Hydrogen in a hemisphere with a harmonic potential and a Neumann wall: local-energy bounds

In atomic units, H = −½∇² − 1/r + 0.005r² acts in the 3D continuum region r < 4, z > 0, with ∂ψ/∂r = 0 at r = 4 and ψ = 0 on the flat part of the boundary. Bound E, the lowest level with the angular factor cos θ, from both sides. Levels are counted within that sector.

Bounds are rounded outwards (lower ones down, upper ones up). Gaps come from the printed numbers.

The angular factor is an eigenfunction of the angular Laplacian with eigenvalue −2. Put r = 4x and write the radial function as r f(x). On 0 < x < 1,
  Hf = [−25x f″ − 100f′ − (200 − 64x³)f]/(800x).
The boundary condition is f′(1) = −f(1). If f > 0 inside, E lies between the extremes of the local energy e = Hf/f (Barta). For e to stay finite, f needs f′(0) = −2f(0) (the cusp).

For f = a₀ + a₁x + a₂x² that means 2a₀ + a₁ = 0 and a₀ + 2a₁ + 3a₂ = 0, so f = 1 − 2x + x². It has a multiple zero at an end, and gives no two-sided bound.

Degree 3 allows:
  f = 6 − 12x + 10x² − 3x³,
  f′ = −12 + 20x − 9x²,
  f″ = 20 − 18x,
  800x·Hf = −100x − 650x² + 984x³ − 768x⁴ + 640x⁵ − 192x⁶,
  e = (−50 − 325x + 492x² − 384x³ + 320x⁴ − 96x⁵)/(2400 − 4800x + 4000x² − 1200x³).
Expand both polynomials in x^j(1 − x)^(5 − j):
j | numerator | denominator | ratio
0 | −50 | 2400 | −0.021
1 | −575 | 7200 | −0.080
2 | −1308 | 8800 | −0.149
3 | −1358 | 6000 | −0.226
4 | −522 | 2400 | −0.218
5 | −43 | 400 | −0.108
The denominators are positive, so f has no other zero and e is a weighted mean of the ratios. Rows 3 and 0, rounded outwards, prove −0.227 ≤ E ≤ −0.020. Subdivision sharpens that to −0.185 ≤ E ≤ −0.020, with e least near x = 0.75.

Degree 4 does better:
  f = 11 − 22x + 22x² − 12x³ + 3x⁴,
  f′ = −22 + 44x − 36x² + 12x³,
  f″ = 44 − 72x + 36x²,
  800x·Hf = −1100x + 1000x² + 1004x³ − 2008x⁴ + 1408x⁵ − 768x⁶ + 192x⁷,
  e = (−275 + 250x + 251x² − 502x³ + 352x⁴ − 192x⁵ + 48x⁶)/(2200 − 4400x + 4400x² − 2400x³ + 600x⁴).
Expand both polynomials in x^j(1 − x)^(6 − j):
j | numerator | denominator | ratio
0 | −275 | 2200 | −0.1250
1 | −1400 | 8800 | −0.1591
2 | −2624 | 15400 | −0.1704
3 | −2498 | 15200 | −0.1643
4 | −1273 | 8800 | −0.1447
5 | −390 | 2800 | −0.1393
6 | −68 | 400 | −0.1700
Rows 2 and 0 prove −0.1704 ≤ E ≤ −0.1250.

The next level in the sector is Δ ≈ 0.736 higher. Polynomials fitted to flatten e about a numerical solution's energy, checked exactly, give:
degree | lower | upper | gap/Δ | seconds
4 | −0.170 | −0.141 | 0.039 | 0.007
6 | −0.15651 | −0.15592 | 8.0e-4 | 0.01
8 | −0.1562294 | −0.1562218 | 1.0e-5 | 0.02
10 | −0.156225664 | −0.156225583 | 1.1e-7 | 0.02

At E ≈ −0.1562 the eigenfunction's series begins 1 − 2x + 2.10x² − 1.49x³ + 0.892x⁴, and f/11 begins 1 − 2x + 2x² − 1.09x³ + 0.273x⁴. The printed f of degree 4 has ⟨r⟩ ≈ 3.012, against 3.013 for the eigenfunction (both uncertified). Its bounds are 0.062 Δ apart, while its mean energy is only 6.0e-6 Δ above E (from unrounded values).

The sector's lowest level of H + g/r is concave in g, with slope ⟨1/r⟩. Local-energy bounds put it above −0.12017 at g = 0.1, above −0.19279 at g = −0.1 and below −0.15622 at g = 0. The two chords give 0.3605 ≤ ⟨1/r⟩ ≤ 0.3657.